Lower bounds from smaller clusters, for charges (−1, +4, −1, −1) of masses (5, 3, 1, 1) in a plane

Four point charges move in a continuous plane, with H = Σ pᵢ²/2mᵢ + Σᵢ<ⱼ qᵢqⱼ/rᵢⱼ and ħ = 1. Particles 1 to 4 have charges −1, +4, −1, −1 and masses 5, 3, 1, 1. E is the bottom of the spectrum, at zero total momentum, with identical particles symmetric in space. Labels such as 12 name groups of particles. Bound E by splitting H.

Bounds are rounded outwards (lower ones down, upper ones up). Gaps, and percentages of them, come from the printed numbers.

If H is split into pieces, E is at least the sum of their ground energies. An attraction −g/r with kinetic energy νk²/2, where the momentum k is conjugate to the separation, has the ground energy −2g²/ν. An isolated pair has ν = 1/mᵢ + 1/mⱼ:
attracting pairs | g | ν | energy alone
12 | 4 | 8/15 | −60
23, 24 | 4 | 4/3 | −24

Drop the repulsions (13, 14, 34) and divide each particle's kinetic energy equally among its attractions. Rounded down, the pairs get ν₁₂ = 0.3111; ν₂₃ = ν₂₄ = 10/9, so E ≥ −2[16/0.3111 + 2 × 16/(10/9)] ≥ −160.47. Better, particle 2 gives all to 12. Then ν₁₂ = 8/15; ν₂₃ = ν₂₄ = 1, and E ≥ −2[16/(8/15) + 2 × 16/1] = −124.00.

At zero total momentum p₁ can be eliminated, and any combination Σcₙpₙ with cⱼ − cᵢ = 1 (and c₁ = 0) is conjugate to the separation of i and j. A semidefinite program picks
k₁₂ = p₂ + 0.561p₃ + 0.561p₄, ν₁₂ = 0.517
k₂₃ = −0.079p₂ + 0.921p₃ + 0.017p₄, ν₂₃ = 1.22
k₂₄ = −0.079p₂ + 0.017p₃ + 0.921p₄, ν₂₄ = 1.22
To three decimals, Σνk² is 0.532p₂² + 1.198p₃² + 1.198p₄² + 0.399p₂·p₃ + 0.399p₂·p₄ + 0.402p₃·p₄, and twice the kinetic energy is 0.533p₂² + 1.2p₃² + 1.2p₄² + 0.4p₂·p₃ + 0.4p₂·p₄ + 0.4p₃·p₄. Unrounded, the latter minus the former is positive semidefinite. So E ≥ −2[16/0.517 + 2 × 16/1.22] ≥ −114.36.

A triple can also keep part of a repulsion. Each takes a positive part of the kinetic form, which fixes its three ν (rounded here, with their shares of the isolated values; the rest of each is spent in triples that lack that pair). Its energy is at least inf (hφ)/φ for its Hamiltonian h and any φ > 0 (Barta). Here log φ is a polynomial of 255 terms in compactified distances, and Bernstein expansions verify the infimum. With optimized shares:
123 (and likewise 124): potential −2/r₁₂ − 2.28/r₂₃ + 1/r₁₃, with ν₁₂ = 0.2656 (50%), ν₂₃ = 0.7063 (53%), ν₁₃ = 0.5514 (46%). Its pair 12 alone would have −30.12, and the triple is above −36.675.
234: potential −1.72/r₂₃ − 1.72/r₂₄ + 1/r₃₄, with ν₂₃ = 0.5931 (44%), ν₂₄ = 0.5931 (44%), ν₃₄ = 0.8480 (42%). Its pair 23 alone would have −9.976, and the triple is above −14.144.
So E ≥ −2 × 36.675 − 14.144 ≥ −87.50.

From above, 200 correlated Gaussians give E ≤ −86.43, in ball arithmetic. Relative to that energy:
pieces | E ≥ | gap | seconds
pairs, equal shares | −160.47 | 86% | –
pairs, tuned shares | −124.00 | 43% | –
pairs, mixed momenta | −114.36 | 32% | 0.02
triples | −87.50 | 1.2% | 46
Thus −87.50 ≤ E ≤ −86.43, from the row for triples. Triples close 96% of the gap that pairs leave.

The rest is uncertified. The triples' own trial energies add up to −87.04, so up to about 43% of their gap comes from bounding them, and the rest from the splitting. With the repulsions dropped, the best triples would give about −113. In the Gaussian state the repulsion is 16.6 (13, 14) and 5.27 (34), or 78% of the pairs' gap of 27.93. Each triple's mean in that state exceeds its bound. The last column is the loss, relative to |E|, of the best splitting without that triple and its copies.
triple | mean | excess, over all copies | loss without it
123 (×2) | −36.291 | 0.768 | 23%
234 | −13.857 | 0.287 | 6.4%

The relaxations' optimal ⟨1/r⟩, beside the Gaussian state's:
pairs | coupling | pairs' optimum | triples' optimum | Gaussians
12 | −4 | 30.9 | 30 | 29.6
13, 14 | +1 | dropped | 8.2 | 8.29
23, 24 | −4 | 13.1 | 9.6 | 9.52
34 | +1 | dropped | 5.0 | 5.27